Tsirelson's bound for a Bell operator with 5 + 3 observables

Hermitian operators Aᵢ on one system and Bⱼ on another all square to 1. Let E₀ be the least mean of H over all such operators and all states. Does the bound for numbers ±1 still hold?
  (a) H = A₁(3B₁ + 3B₂) + A₂(B₁ − 2B₂ − 3B₃) + A₃(2B₁ + B₃) + A₄(B₂ − B₃) + A₅(B₂ − B₃)
  (b) H = A₁(2B₁ + B₂) + A₂(B₁ + B₂ − 2B₃) + A₃(B₁ − 2B₃) + A₄(2B₂ + 2B₃) + A₅(B₂ − 2B₃)
  (c) H = A₁(2B₁ + 3B₂) + A₂(3B₁ − 2B₂ + 3B₃) + A₃(B₁ − 3B₃) + A₄(3B₂ + 3B₃) + A₅(2B₂ − 3B₃)
  (d) H = A₁(B₁ + B₂) + A₂(B₁ + B₂ + B₃) + A₃(B₁ − B₃) + A₄(B₂ − B₃) + A₅(B₂ + B₃)

Bounds are rounded outwards (lower ones down, upper ones up). Percentages come from the rounded numbers as printed.

(a) Write H = Σ AᵢCᵢ. With numbers ±1, the best A's give −Σ|Cᵢ|, and B₁ = 1 loses nothing. The signs of the B's give Σ|Cᵢ| = 13 for +++, 13 for ++−, 7 for +−+, 7 for +−−. So classically H ≥ −13.

For operators, with braces for anticommutators,
  C₁² = 18 + 9{B₁, B₂}
  C₂² = 14 − 2{B₁, B₂} − 3{B₁, B₃} + 6{B₂, B₃}
  C₃² = 5 + 2{B₁, B₃}
  C₄² = 2 − {B₂, B₃}
  C₅² = 2 − {B₂, B₃}
Weights are chosen roughly in proportion to 1/√⟨Cᵢ²⟩ at a numerical minimum of ⟨H⟩. The anticommutators cancel or fit into squares: W = C₁² + 2C₂² + 3C₃² + 6C₄² + 6C₅² = 85 + 5{B₁, B₂} = 95 − [5(B₁ − B₂)²] ≤ 95. As ⟨AᵢCᵢ⟩² ≤ ⟨Cᵢ²⟩, Cauchy–Schwarz gives ⟨H⟩² ≤ (1 + 1/2 + 1/3 + 1/6 + 1/6)·95 = 1235/6, and E₀ ≥ −14.3469.

In a singlet, spin components along unit vectors a and b have the mean product −a·b, so an Aᵢ along Cᵢ gives minus its length. With Pauli matrices Z and X, take B₁ = Z, B₂ = Z, B₃ = (1/2)Z + (√3/2)X. Then
  C₁ = 6Z, of length 6
  C₂ = −(5/2)Z − (3√3/2)X, of length √13
  C₃ = (5/2)Z + (√3/2)X, of length √7
  C₄ = (1/2)Z − (√3/2)X, of length 1
  C₅ = (1/2)Z − (√3/2)X, of length 1
and ⟨H⟩ = −8 − √7 − √13 ≤ −14.2513, which breaks the classical bound.

Hence −14.3469 ≤ E₀ ≤ −14.2513, a gap of 7.6% of the trial state's violation of the classical bound (14.2513 − 13 = 1.2513).

(b) The signs of the B's give Σ|Cᵢ| = 9 for +++, 13 for ++−, 7 for +−+, 11 for +−−. So classically H ≥ −13.

For operators,
  C₁² = 5 + 2{B₁, B₂}
  C₂² = 6 + {B₁, B₂} − 2{B₁, B₃} − 2{B₂, B₃}
  C₃² = 5 − 2{B₁, B₃}
  C₄² = 8 + 4{B₂, B₃}
  C₅² = 5 − 2{B₂, B₃}
Then W = 4C₁² + 3C₂² + 4C₃² + 5C₄² + 4C₅² = 118 + 11{B₁, B₂} − 14{B₁, B₃} + 6{B₂, B₃} = 156 − [(1/2)(7B₁ − 3B₂ + 4B₃)² + (1/2)(B₁ − B₂)²] ≤ 156. So ⟨H⟩² ≤ (1/4 + 1/3 + 1/4 + 1/5 + 1/4)·156 = 1001/5, and E₀ ≥ −14.1493.

Take B₁ = Z, B₂ = (4/5)Z + (3/5)X, B₃ = −(4/5)Z + (3/5)X. Then
  C₁ = (14/5)Z + (3/5)X, of length √205/5
  C₂ = (17/5)Z − (3/5)X, of length √298/5
  C₃ = (13/5)Z − (6/5)X, of length √205/5
  C₄ = (12/5)X, of length 12/5
  C₅ = (12/5)Z − (3/5)X, of length 3√17/5
and ⟨H⟩ ≤ −14.0535, which breaks the classical bound.

Hence −14.1493 ≤ E₀ ≤ −14.0535, a gap of 9.1% of the trial state's violation of the classical bound (14.0535 − 13 = 1.0535).

(c) The signs of the B's give Σ|Cᵢ| = 18 for +++, 16 for ++−, 16 for +−+, 14 for +−−. So classically H ≥ −18.

For operators,
  C₁² = 13 + 6{B₁, B₂}
  C₂² = 22 − 6{B₁, B₂} + 9{B₁, B₃} − 6{B₂, B₃}
  C₃² = 10 − 3{B₁, B₃}
  C₄² = 18 + 9{B₂, B₃}
  C₅² = 13 − 6{B₂, B₃}
Then W = 3C₁² + 2C₂² + 5C₃² + 3C₄² + 3C₅² = 226 + 6{B₁, B₂} + 3{B₁, B₃} − 3{B₂, B₃} = 240 − [(3/2)(2B₁ − 2B₂ − B₃)² + (1/2)B₃²] ≤ 240. So ⟨H⟩² ≤ (1/3 + 1/2 + 1/5 + 1/3 + 1/3)·240 = 408, and E₀ ≥ −2√102 ≥ −20.1991.

Take B₁ = Z, B₂ = (3/5)Z + (4/5)X, B₃ = (3/5)Z − (4/5)X. Then
  C₁ = (19/5)Z + (12/5)X, of length √505/5
  C₂ = (18/5)Z − 4X, of length 2√181/5
  C₃ = −(4/5)Z + (12/5)X, of length 4√10/5
  C₄ = (18/5)Z, of length 18/5
  C₅ = −(3/5)Z + 4X, of length √409/5
and ⟨H⟩ ≤ −20.0504, which breaks the classical bound.

Hence −20.1991 ≤ E₀ ≤ −20.0504, a gap of 7.3% of the trial state's violation of the classical bound (20.0504 − 18 = 2.0504).

(d) The signs of the B's give Σ|Cᵢ| = 7 for +++, 7 for ++−, 3 for +−+, 5 for +−−. So classically H ≥ −7.

For operators,
  C₁² = 2 + {B₁, B₂}
  C₂² = 3 + {B₁, B₂} + {B₁, B₃} + {B₂, B₃}
  C₃² = 2 − {B₁, B₃}
  C₄² = 2 − {B₂, B₃}
  C₅² = 2 + {B₂, B₃}
Then W = 4C₁² + 3C₂² + 5C₃² + 6C₄² + 5C₅² = 49 + 7{B₁, B₂} − 2{B₁, B₃} + 2{B₂, B₃} = 64 − [(2B₁ − 2B₂ + B₃)² + 3(B₁ − B₂)²] ≤ 64. So ⟨H⟩² ≤ (1/4 + 1/3 + 1/5 + 1/6 + 1/5)·64 = 368/5, and E₀ ≥ −8.5791.

Take B₁ = Z, B₂ = (12/13)Z + (5/13)X, B₃ = X. Then
  C₁ = (25/13)Z + (5/13)X, of length 5√26/13
  C₂ = (25/13)Z + (18/13)X, of length √949/13
  C₃ = Z − X, of length √2
  C₄ = (12/13)Z − (8/13)X, of length 4√13/13
  C₅ = (12/13)Z + (18/13)X, of length 6√13/13
and ⟨H⟩ ≤ −8.5185, which breaks the classical bound.

Hence −8.5791 ≤ E₀ ≤ −8.5185, a gap of 4.0% of the trial state's violation of the classical bound (8.5185 − 7 = 1.5185).